Ising model on the maple-leaf lattice, with J₁, J₁′, J₁″ and J₂″

The infinite maple-leaf lattice consists of the integer points (x, y) with x + 3y not divisible by 7, with metric R² = x² + xy + y². Each site has a spin σ = ±1, and H = Σ J σᵢσⱼ, counting each pair once, with couplings labelled by symmetry class.

class | R² | example | pairs per site
1 | 1 | (1,0) to (2,0) | 1
1′ | 1 | (1,0) to (0,1) | 1
1″ | 1 | (0,1) to (1,1) | 1/2
2″ | 3 | (1,0) to (0,2) | 1/2

Bound the ground-state energy per site, E₀, for (J₁, J₁′, J₁″, J₂″) = (3, 1, 3, −3), (6, 1, 6, −1), (4, 1, −2, 1), (3, −3, −1, −1) and (4, −1, −4, −1).

With spatial averages C = ⟨σᵢσⱼ⟩, the energy per site is E = J₁C₁ + J₁′C₁′ + (1/2)J₁″C₁″ + (1/2)J₂″C₂″. An inequality that holds in every state of a small cluster can be averaged over all the cluster's symmetry images. That makes it a linear constraint on these moments in any configuration, periodic or not. Below, a, b, c, … are the values on a cluster's sites, in order, and brackets give the classes of their pairs. Each step adds a constraint that the last optimum violates, and minimizes E again. The steps were picked from a wider search, with the final certificate known.

For (3, 1, 3, −3), E = 3C₁ + C₁′ + (3/2)C₁″ − (3/2)C₂″. Term by term, E ≥ −7 at the moments (C₁, C₁′, C₁″, C₂″) = (−1, −1, −1, 1).
On the equilateral triangle a (1,0), b (0,1), c (1,1) [ac in class 1; ab in 1′; bc in 1″], ⟨(a+b+c)²⟩ = 3 + 2C₁ + 2C₁′ + 2C₁″ ≥ 1, as the sum is odd, so L₁ = 1 + C₁ + C₁′ + C₁″ ≥ 0. It was −2 at the last optimum; now linear programming gives E ≥ −5 at (−1, 1, −1, 1).
On the equilateral triangle a (1,0), b (2,0), c (1,1) [all pairs in class 1], (a+b+c)² ≥ 1 gives L₂ = 1 + 3C₁ ≥ 0. It was −2; now E ≥ −11/3 at (−1/3, 1/3, −1, 1).
On (1,0), (0,1), (0,2) [bc in 1; ab in 1′; ac in 2″], (b+c−a)² ≥ 1 gives L₃ = 1 + C₁ − C₁′ − C₂″ ≥ 0. It was −2/3; now E ≥ −10/3 at (−1/3, −1/3, −1/3, 1).
The certificate is E + 10/3 = (3/2)L₁ + (1/3)L₂ + (1/2)L₃ + (1 − C₂″), in which no term is negative. From above, a search of periodic cells suggests σ = −1 only where 2x − y ≡ 1, 2, 6, 10, 11, 12 mod 14 (12-site cell). Per cell 8 of 12, 8 of 12, 4 of 6 and 0 of 6 pairs are antiparallel, which matches the optimum, so E₀ = −10/3.
Relative to the ordering energy (a uniformly random configuration’s energy minus this one’s), 10/3, the gap went 110%, 50%, 10%, 0, and dropping one constraint reopens it to 50% (L₁), 20% (L₂) or 10% (L₃). For general couplings the multipliers are J₁″/2 on L₁, (J₁ + J₁′ − J₁″)/3 on L₂, (J₁″ − 2J₁′)/2 on L₃ and (2J₁′ − J₁″ − J₂″)/2 on (1 − C₂″). Varying J₁′ alone, the proof holds for 0 ≤ J₁′ ≤ 3/2. Below 0 the structure is beaten by σ = −1 only where 2x − y ≡ 1, 4, 5, 6, 9, 10 mod 14 (12-site cell), with moments (−1/3, 1/3, −1, 1/3).

For (6, 1, 6, −1), E = 6C₁ + C₁′ + 3C₁″ − (1/2)C₂″. With L₁ to L₃, E ≥ −29/6 at (−1/3, 1/3, −1, 1/3).
The certificate is E + 29/6 = (3/2)L₁ + (4/3)L₂ + (1/2)L₃ + (3/2)(1 + C₁″). Take σ = −1 only where 2x − y ≡ 1, 4, 5, 6, 9, 10 mod 14 (12-site cell). Per cell 8 of 12, 4 of 12, 6 of 6 and 2 of 6 pairs are antiparallel, which matches the optimum, so E₀ = −29/6.
Relative to the ordering energy, 29/6, dropping one constraint reopens the gap to 34% (L₁), 55% (L₂) or 6.9% (L₃). As C₁′ = 1/3 + L₁ − (1/3)L₂ − (1 + C₁″), any configuration within ε of E₀ has 1/3 − (2/3)ε ≤ C₁′ ≤ 1/3 + (2/3)ε.

For (4, 1, −2, 1), E = 4C₁ + C₁′ − C₁″ + (1/2)C₂″. With L₁ to L₃, E ≥ −23/6 at (−1/3, −1, 1, −1).
On the sites of L₁, (a+b−c)² ≥ 1 gives L₄ = 1 − C₁ + C₁′ − C₁″ ≥ 0. It was −2/3; now E ≥ −19/6 at (−1/3, −1, 1/3, −1).
On the sites of L₃, (a+b+c)² ≥ 1 gives L₅ = 1 + C₁ + C₁′ + C₂″ ≥ 0. It was −4/3; now E ≥ −17/6 at (−1/3, −1/3, 1, −1/3).
The certificate is E + 17/6 = (4/3)L₂ + (1/2)L₄ + (1/2)L₅ + (1/2)(1 − C₁″). Take σ = −1 only where 2x − y ≡ 1, 3, 4, 9, 12, 13 mod 14 (12-site cell). Per cell 8 of 12, 8 of 12, 0 of 6 and 4 of 6 pairs are antiparallel, which matches the optimum, so E₀ = −17/6.
Relative to the ordering energy, 17/6, the gap went 35%, 12%, 0, and dropping one constraint reopens it to 94% (L₂), 12% (L₄) or 12% (L₅). The simpler choice of σ = +1 only where 2x − y ≡ 3, 4 mod 7 (6-site cell) has moments (−1/3, −1/3, 1, 1), so the certificate's nonzero term is L₅ = 4/3, and it lies (1/2)·(4/3) = 2/3 above the lower bound.

For (3, −3, −1, −1), E = 3C₁ − 3C₁′ − (1/2)C₁″ − (1/2)C₂″. With L₁ to L₅, E ≥ −13/3 at (−1/3, 1, 1, −1/3).
On the sites of L₁, (a−b+c)² ≥ 1 gives L₆ = 1 + C₁ − C₁′ − C₁″ ≥ 0. It was −4/3; now E ≥ −11/3 at (−1/3, 1, −1/3, −1/3).
The certificate is E + 11/3 = (2/3)L₂ + (1/2)L₃ + (1/2)L₆ + 2(1 − C₁′). Take σ = −1 only where 2x − y ≡ 1, 2, 3, 11, 12, 13 mod 14 (12-site cell). Per cell 8 of 12, 0 of 12, 4 of 6 and 4 of 6 pairs are antiparallel, which matches the optimum, so E₀ = −11/3.
Relative to the ordering energy, 11/3, the gap went 18%, 0, and dropping one constraint reopens it to 36% (L₂), 18% (L₃) or 18% (L₆). For general couplings the multipliers are (2J₁ + J₁″ + J₂″)/6 on L₂, −J₂″/2 on L₃, −J₁″/2 on L₆ and (J₁″ + J₂″ − 2J₁′)/2 on (1 − C₁′). Varying J₂″ alone, the proof holds for −5 ≤ J₂″ ≤ 0. Below −5 the structure is beaten by σ = +1 only where 2x − y ≡ 3, 4 mod 7 (6-site cell), with moments (−1/3, −1/3, 1, 1).

For (4, −1, −4, −1), E = 4C₁ − C₁′ − 2C₁″ − (1/2)C₂″. With L₁ to L₆, E ≥ −7/2 at (−1/3, −1/3, 1, 1).
The certificate is E + 7/2 = L₂ + (1/2)L₃ + (1/2)L₆ + (3/2)(1 − C₁″). Take σ = +1 only where 2x − y ≡ 3, 4 mod 7 (6-site cell). Per cell 4 of 6, 4 of 6, 0 of 3 and 0 of 3 pairs are antiparallel, which matches the optimum, so E₀ = −7/2.
Relative to the ordering energy, 7/2, dropping one constraint reopens the gap to 57% (L₂) or 19% (L₆). Dropping just L₃ costs nothing. As C₁′ = −1/3 + (1/3)L₂ − L₆ + (1 − C₁″), any configuration within ε of E₀ has −1/3 − 2ε ≤ C₁′ ≤ −1/3 + (2/3)ε.

The searches whose results were kept took 0.2 s.